Forces and potentials from energy bounds for ¹Σ⁺, ³Σ⁺ and ³Π in NeO¹⁶⁺ at R = 0.4 bohr

Two electrons move in the continuum around fixed nuclei: Ne and O are a distance R apart, where R = 0.4. In atomic units Ĥ = h₁ + h₂ + 1/r₁₂, with h = −∇²/2 − 10/r_Ne − 8/r_O. Energies omit the nuclear repulsion, 80/0.4 = 200. The point group is C∞v, of whose rotations about the z axis only multiples of 45° are used to sort the states. In each of the sectors ¹Σ⁺ (totally symmetric), ³Σ⁺ and ³Π (transforming like x), the levels are E₀ ≤ E₁ ≤ …, with each multiplet counted once. What does an enclosure of E₀ prove about the exact state?

Bounds are rounded outwards (lower ones and ρ down, upper ones up), and the factor 2λ + 2c − s is rounded up. Relative widths come from the printed numbers.

Certified lower bounds on the levels of h include −71.280 (1σ), −54.132 (2σ), −29.662 (1π), −24.704 (3σ), −22.205 (4σ), −18.658 (2π) and −14.639 (3π). Their sums bound the levels of Ĥ, as the repulsion is positive. Bazley's projection, 1/r₁₂ ≥ (Q r₁₂ Q)⁻¹ with Q spanned by the pairs of 20 orbitals, restores part of it:

sector | some low configurations without repulsion | Bazley's E₀ ≥ | Bazley's E₁ ≥
¹Σ⁺ | (1σ)² −142.560, 1σ 2σ −125.412, (2σ)² −108.264 | −137.618 | −121.708
³Σ⁺ | 1σ 2σ −125.412, 1σ 3σ −95.984, 1σ 4σ −93.485 | −122.901 | −93.954
³Π | 1σ 1π −100.942, 1σ 2π −89.938, 1σ 3π −85.919 | −98.488 | −88.118

A normalized ψ of K correlated Gaussians has λ = ⟨Ĥ⟩ and r = (Ĥ − λ)ψ. Even with half its kinetic energy, h is certified to stay above −128. So with T the electrons' kinetic energy and any s > 0, Ĥ + c ≥ (T + s)/2 for c = 256 + s/2. Given ρ ≤ E₁ and μ ≥ ⟨r|(Ĥ + c)⁻¹|r⟩, the weighted Temple inequality bounds λ − E₀ by ε = μ(ρ + c)/(ρ − λ). Where Bazley's bound on E₀ is closer, ε is the distance to that. The part χ of ψ orthogonal to the exact state lies above ρ and has ⟨χ|Ĥ − E₀|χ⟩ ≤ ε, so ‖χ‖² ≤ b = ε/(ρ − λ) and ⟨χ|T|χ⟩ ≤ τ = 2ε + (2λ + 2c − s)b. By hydrogen's inequality ⟨χ|1/r|χ⟩ ≤ ‖χ‖‖∇χ‖, its 1/r₁₂ is at most √(bτ), and its Σ1/r over both electrons twice that. For an operator A ≥ 0, √⟨A⟩ obeys the triangle inequality, so the exact mean lies between the two values (√⟨ψ|A|ψ⟩ ± √⟨χ|A|χ⟩)², once the larger is divided by 1 − b. Each step is rounded outwards, with μ covering the rounding of λ, and each ± has one more unit in its last digit for the rounding of the root before it.

¹Σ⁺ has ρ = −121.71, s = 50 and c = 281. Some smaller bases give:

K | λ | μ | ε | b | τ | √(T in ψ) ± √τ | exact T
32 | −137.088 | 0.0256 | 0.266 | 0.0173 | 4.65 | 9.27 ± 2.17 | [50, 134]
64 | −137.0973 | 0.00233 | 0.0242 | 0.00158 | 0.425 | 9.270 ± 0.653 | [74, 99]
128 | −137.09809 | 0.000133 | 0.00138 | 8.97×10⁻⁵ | 0.0241 | 9.270 ± 0.157 | [83.0, 88.9]

At K = 256 (35 s), λ = −137.098130 and μ = 1.74×10⁻⁵. Rounding up, ε = 0.000181, b = 0.000181/15.388130 = 1.18×10⁻⁵, τ = 2·0.000181 + 237.81·1.18×10⁻⁵ = 0.00317 and √(bτ) = 0.000194.

A | mean in ψ | its root ± √(bound in χ) | exact mean | relative width
T | 85.94179 | 9.2705 ± 0.0565 | [84.8, 87.0] | 2.6%
1/r₁₂ | 5.21720 | 2.2841 ± 0.0141 | [5.15, 5.29] | 2.7%
Σ1/r_Ne | 17.45145 | 4.1775 ± 0.0198 | [17.28, 17.62] | 1.9%
Σ1/r_O | 6.71782 | 2.5919 ± 0.0198 | [6.61, 6.83] | 3.3%

³Σ⁺ has ρ = −93.96, s = 50 and c = 281. Some smaller bases give:

K | λ | μ | ε | b | τ | √(T in ψ) ± √τ | exact T
32 | −122.845 | 0.0223 | 0.056 | 0.00194 | 0.629 | 9.542 ± 0.795 | [76, 108]
64 | −122.8531 | 0.00185 | 0.0120 | 0.000416 | 0.135 | 9.542 ± 0.369 | [84, 99]
128 | −122.85377 | 0.000166 | 0.00108 | 3.74×10⁻⁵ | 0.0122 | 9.542 ± 0.112 | [88.9, 93.3]

At K = 256 (28 s), λ = −122.853825 and μ = 2.18×10⁻⁵. Rounding up, ε = 0.000142, b = 0.000142/28.893825 = 4.92×10⁻⁶, τ = 2·0.000142 + 266.30·4.92×10⁻⁶ = 0.00160 and √(bτ) = 8.88×10⁻⁵.

A | mean in ψ | its root ± √(bound in χ) | exact mean | relative width
T | 91.04267 | 9.5416 ± 0.0401 | [90.2, 91.9] | 1.9%
1/r₁₂ | 2.531996 | 1.59122 ± 0.00944 | [2.502, 2.563] | 2.4%
Σ1/r_Ne | 12.89432 | 3.5909 ± 0.0135 | [12.79, 13.00] | 1.6%
Σ1/r_O | 10.93566 | 3.3069 ± 0.0135 | [10.84, 11.03] | 1.7%

³Π has ρ = −88.12, s = 50 and c = 281 (its Gaussians also reach ³Φ, which Bazley's bound puts above −85.280). Some smaller bases give:

K | λ | μ | ε | b | τ | √(T in ψ) ± √τ | exact T
32 | −98.405 | 0.0215 | 0.083 | 0.00808 | 2.72 | 8.01 ± 1.66 | [40, 95]
64 | −98.4133 | 0.00362 | 0.0679 | 0.00660 | 2.22 | 8.01 ± 1.50 | [42, 92]
128 | −98.4144 | 0.000804 | 0.0151 | 0.00147 | 0.494 | 8.010 ± 0.704 | [53, 77]

At K = 256 (44 s), λ = −98.41472 and μ = 0.000162. Rounding up, ε = 0.00304, b = 0.00304/10.29472 = 0.000296, τ = 2·0.00304 + 315.18·0.000296 = 0.0994 and √(bτ) = 0.00543.

A | mean in ψ | its root ± √(bound in χ) | exact mean | relative width
T | 64.1582 | 8.010 ± 0.317 | [59, 70] | 17%
1/r₁₂ | 2.47735 | 1.5740 ± 0.0738 | [2.25, 2.72] | 19%
Σ1/r_Ne | 11.9397 | 3.455 ± 0.106 | [11.2, 12.7] | 13%
Σ1/r_O | 5.7067 | 2.389 ± 0.106 | [5.2, 6.3] | 19%

The total energy E is E₀ ∈ [λ − ε, λ] plus the centres' own 200. The virial theorem gives the force on a uniform stretch, −R dE/dR = E + ⟨T⟩:

state | E | E + ⟨T⟩ | dE/dR | the frame tends to
¹Σ⁺ | [62.9016, 62.9019] | [147.7016, 149.9019] | [−374.8, −369.2] | expand
³Σ⁺ | [77.1460, 77.1462] | [167.3460, 169.0462] | [−422.7, −418.3] | expand
³Π | [101.5822, 101.5853] | [160.5822, 171.5853] | [−429, −401] | expand

The exact means are ordered (with overlapping ones in braces) as follows.
T: ³Π < ¹Σ⁺ < ³Σ⁺
1/r₁₂: {³Π, ³Σ⁺} < ¹Σ⁺
Σ1/r_Ne: ³Π < ³Σ⁺ < ¹Σ⁺
Σ1/r_O: ³Π < ¹Σ⁺ < ³Σ⁺